Spin-3/2 Ising model on the lattice of coupled ladders, with J₁, J₁′, J₂, h and D

The infinite lattice of coupled ladders has sites (0,0), (3,0), repeated with periods (0,3) and (7,0), with metric R² = x² + y². Each site has a doubled spin S = ±1 or ±3, and H = Σ J SᵢSⱼ + Σ D Sᵢ² − Σ h Sᵢ, counting each pair once, with couplings labelled by symmetry class.

class | R² | example | pairs per site
1 | 9 | (0,0) to (0,3) | 1
1′ | 9 | (0,0) to (3,0) | 1/2
2 | 16 | (−4,0) to (0,0) | 1/2

Bound the ground-state energy per site, E₀, for (J₁, J₁′, J₂, h, D) = (4, −2, 2, 5, 3), (4, 4, 2, 1, 1) and (5, −2, −1, 1, 1).

With spatial averages M = ⟨S⟩, Q = ⟨S²⟩ and C = ⟨SᵢSⱼ⟩, the energy per site is E = J₁C₁ + (1/2)J₁′C₁′ + (1/2)J₂C₂ − hM + DQ. An inequality that holds in every state of a small cluster can be averaged over all the cluster's symmetry images. That makes it a linear constraint on these moments in any configuration, periodic or not. Below, a, b, c, … are the values on a cluster's sites, in order, and brackets give the classes of their pairs. Each step adds a constraint that the last optimum violates, and minimizes E again. The steps were picked from a wider search, with the final certificate known.

For (4, −2, 2, 5, 3), E = −5M + 3Q + 4C₁ − C₁′ + C₂. Term by term, E ≥ −66 at the moments (M, Q, C₁, C₁′, C₂) = (3, 1, −9, 9, −9).
On the site a (0,0), ⟨(a−2)²⟩ = 4 − 4M + Q ≥ 1, as the sum is odd, so L₁ = 3 − 4M + Q ≥ 0. It was −8 at the last optimum; now linear programming gives E ≥ −56 at (1, 1, −9, 9, −9).
On (0,0), (0,3) [in class 1], (a+b−1)² ≥ 1 gives L₂ = −2M + Q + C₁ ≥ 0. It was −10; now E ≥ −30 at (−3, 3, −9, 9, −9).
On (0,0), (3,0) [in class 1′], (a−b+1)² ≥ 1 gives L₃ = Q − C₁′ ≥ 0. It was −6; now E ≥ −27 at (0, 9, −9, 9, −9).
The certificate is E + 27 = (5/2)L₂ + L₃ + (1/2)(9 − Q) + (3/2)(9 + C₁) + (9 + C₂), in which no term is negative. From above, a search of periodic cells suggests S = −3 where x + 7y ≡ 0, 3 mod 14; otherwise S = +3 (4-site cell). Per cell SᵢSⱼ sums to −36 over 4, 18 over 2 and −18 over 2 pairs, which matches the optimum, so E₀ = −27.
Relative to the ordering energy (a uniformly random configuration’s energy minus this one’s), 15 + 27 = 42, the gap went 93%, 69%, 7.1%, 0, and dropping one constraint reopens it to 50% (L₂) or 7.1% (L₃). For general couplings the multipliers are h/2 on L₂, −J₁′/2 on L₃, (h − J₁′ − 2D)/2 on (9 − Q), (2J₁ − h)/2 on (9 + C₁) and J₂/2 on (9 + C₂). Varying h alone, the proof holds for 4 ≤ h ≤ 8.

For (4, 4, 2, 1, 1), E = −M + Q + 4C₁ + 2C₁′ + C₂. With L₁ to L₃, E ≥ −57 at (−3, 3, −9, −9, −9).
On the sites of L₂, (a+b+1)² ≥ 1 gives L₄ = 2M + Q + C₁ ≥ 0. It was −12; now E ≥ −54 at (0, 9, −9, −9, −9).
The certificate is E + 54 = (3/4)L₂ + (1/4)L₄ + 3(9 + C₁) + 2(9 + C₁′) + (9 + C₂). Take S = −3 where 2x + 7y ≡ 0, 13 mod 14; otherwise S = +3 (4-site cell). Per cell SᵢSⱼ sums to −36 over 4, −18 over 2 and −18 over 2 pairs, which matches the optimum, so E₀ = −54.
Relative to the ordering energy, 5 + 54 = 59, the gap went 5.1%, 0, and dropping one constraint reopens it to 10% (L₂) or 5.1% (L₄). The simpler choice of S = −3 where x ≡ 0 mod 7; otherwise S = +3 (2-site cell) has moments (0, 9, 9, −9, −9), so the certificate's nonzero terms are L₂ = 18, L₄ = 18 and 9 + C₁ = 18, and it lies (3/4)·18 + (1/4)·18 + 3·18 = 72 above the lower bound.

For (5, −2, −1, 1, 1), E = −M + Q + 5C₁ − C₁′ − (1/2)C₂. With L₁ to L₄, E ≥ −99/2 at (0, 9, −9, 9, 9).
The certificate is E + 99/2 = (1/2)L₂ + L₃ + (1/2)(9 − Q) + (9/2)(9 + C₁) + (1/2)(9 − C₂). Take S = −3 where y ≡ 0 mod 2; otherwise S = +3 (4-site cell). Per cell SᵢSⱼ sums to −36 over 4, 18 over 2 and 18 over 2 pairs, which matches the optimum, so E₀ = −99/2.
Relative to the ordering energy, 5 + 99/2 = 109/2, dropping one constraint reopens the gap to 5.5% (L₂). Dropping just L₃ costs nothing. As M = −(1/2)L₂ − (1/2)(9 − Q) + (1/2)(9 + C₁), any configuration within ε of E₀ has −ε ≤ M ≤ (1/9)ε.

The searches whose results were kept took 0.1 s.